Replacing the long-range repulsion in a 13-dot piece of the square lattice by a short-range lower bound

The dots, with one orbital each, lie on a square grid:

 1   2
 3   4   5
     6   7   8   9
        10  11  12
            13

The 16 nearest-neighbour bonds are 1–2, 3–4–5, 6–7–8–9, 10–11–12, 1–3, 2–4, 4–6, 5–7, 7–10, 8–11, 9–12 and 11–13. The Hamiltonian is H = −t Σ hᵢⱼ + U Σ nᵢ↑nᵢ↓ + Σ Vᵢⱼnᵢnⱼ, where hᵢⱼ = Σσ (c†ᵢσ cⱼσ + h.c.) hops along a bond. Here t = 1 and U = 8, so energies are in units of t. The last sum has each pair of dots once. At r spacings apart, Vᵢⱼ is 3/r rounded to 0.01.

E₀ is the lowest energy of this finite extended Hubbard model with three electrons. How much of the repulsion can a short-range model keep, while staying below it as an operator?

Bounds are rounded outwards (lower ones down, upper ones up), and the uniform repulsion W is rounded down. Errors come from the printed numbers.

Up to one-body terms the repulsion is ½Σᵢⱼ Vᵢⱼnᵢnⱼ, with Vᵢᵢ = U. Some of its rows are:
dot 1: 8.00, 3.00, 3.00, 2.12, 1.34, 1.34, 1.06, 0.83, 0.67, 0.83, 0.71, 0.60, 0.60
dot 2: 3.00, 8.00, 2.12, 3.00, 2.12, 1.50, 1.34, 1.06, 0.83, 0.95, 0.83, 0.71, 0.67
dot 3: 3.00, 2.12, 8.00, 3.00, 1.50, 2.12, 1.34, 0.95, 0.73, 1.06, 0.83, 0.67, 0.71
dot 4: 2.12, 3.00, 3.00, 8.00, 3.00, 3.00, 2.12, 1.34, 0.95, 1.34, 1.06, 0.83, 0.83
dot 5: 1.34, 2.12, 1.50, 3.00, 8.00, 2.12, 3.00, 2.12, 1.34, 1.50, 1.34, 1.06, 0.95
dot 6: 1.34, 1.50, 2.12, 3.00, 2.12, 8.00, 3.00, 1.50, 1.00, 2.12, 1.34, 0.95, 1.06

Put xᵢ = nᵢ − ρᵢ, with ρ = (0.35, 0.23, 0.24, 0.22, 0.11, 0.12, 0.31, 0.24, 0.24, 0.19, 0.34, 0.29, 0.12) rounded from the density of H's numerical ground state, so that Σxᵢ = 0; all eigenvalues below are on such neutral vectors. If V − W is positive semidefinite on them, dropping ½x·(V − W)x can only lower the energy. This is Onsager's argument, and it leaves the repulsion W and a one-body potential. The simpler model's ground state, tried in the full H, also gives an upper bound. A uniform on-site W can be as large as V's least eigenvalue, 3.764, whose charge pattern is (0.02, −0.01, −0.0002, 0.12, −0.15, −0.17, 0.50, −0.48, 0.31, −0.29, 0.46, −0.25, −0.06). With W = 3.76, the dropped term's mean in H's numerical ground state is spread over V's eigenvectors as follows.

eigenvalue v | ⟨x²⟩ along it | ½(v − 3.76)⟨x²⟩
3.764 | 0.2622 | 0.001
3.925 | 0.2233 | 0.018
4.276 | 0.2641 | 0.068
4.820 | 0.2202 | 0.117
5.016 | 0.2476 | 0.155
5.061 | 0.2042 | 0.133
5.442 | 0.2016 | 0.170
6.340 | 0.1857 | 0.240
6.434 | 0.1743 | 0.233
7.934 | 0.1437 | 0.300
9.176 | 0.1068 | 0.289
13.877 | 0.0436 | 0.221

A small semidefinite program then chooses, for each of three ranges, a W that is positive semidefinite on neutral vectors and makes that mean nearly least, and V − W ⪰ 0 is checked exactly after rounding. The longest-ranged W is not shown. The table has each entry where some W isn't 0.

dot or pair | V | W on-site | W up to one bond
1 | 8.00 | 4.16 | 6.39
2 | 8.00 | 4.39 | 5.33
3 | 8.00 | 4.44 | 5.55
4 | 8.00 | 2.95 | 4.66
5 | 8.00 | 4.90 | 4.48
6 | 8.00 | 5.06 | 4.46
7 | 8.00 | 2.96 | 5.16
8 | 8.00 | 3.84 | 4.73
9 | 8.00 | 3.89 | 6.01
10 | 8.00 | 4.53 | 5.01
11 | 8.00 | 3.32 | 5.14
12 | 8.00 | 4.40 | 5.60
13 | 8.00 | 5.70 | 4.94
1–2 | 3.00 | 0 | 1.04
1–3 | 3.00 | 0 | 1.17
2–4 | 3.00 | 0 | 0.36
3–4 | 3.00 | 0 | 0.44
4–5 | 3.00 | 0 | 0.42
4–6 | 3.00 | 0 | 0.44
5–7 | 3.00 | 0 | 0.63
6–7 | 3.00 | 0 | 0.61
7–8 | 3.00 | 0 | 0.54
7–10 | 3.00 | 0 | 0.59
8–9 | 3.00 | 0 | 0.65
8–11 | 3.00 | 0 | 0.28
9–12 | 3.00 | 0 | 1.02
10–11 | 3.00 | 0 | 0.69
11–12 | 3.00 | 0 | 0.65
11–13 | 3.00 | 0 | 0.82

Each interacting model's energy is certified by Cholesky factorization in every spin sector, in about 0.2 s. The best determinant found gives −2.644, which is 0.272 above the last row's upper bound. Errors are measured from that bound, as shares of this correlation energy.

W | largest eigenvalue of V − W | dropped term's mean in H's state | Σ⟨nᵢ↑nᵢ↓⟩ in the simpler model | E₀ ≥ | E₀ ≤ | lower bound's error
none (Hartree) | 13.88 | 6.225 | 0.17 | −9.929 | −1.594 | 2578%
uniform on-site | 10.12 | 1.945 | 0.05 | −5.099 | −2.555 | 803%
on-site | 9.81 | 1.616 | 0.06 | −4.762 | −2.532 | 679%
up to one bond | 7.11 | 0.715 | 0.03 | −3.745 | −2.761 | 305%
up to two bonds | 3.01 | 0.205 | 0.02 | −3.133 | −2.903 | 80%
all of V | 0.00 | 0.000 | 0.02 | −2.917 | −2.916 | –

Cutting V off in the fluctuations x, while keeping the one-body potential, isn't safe. Taking U alone or U and the bonds' Vᵢⱼ as W leaves least eigenvalues of −4.24 and −3.85 in V − W, and gives energies of about −0.153 and −2.211, both above E₀.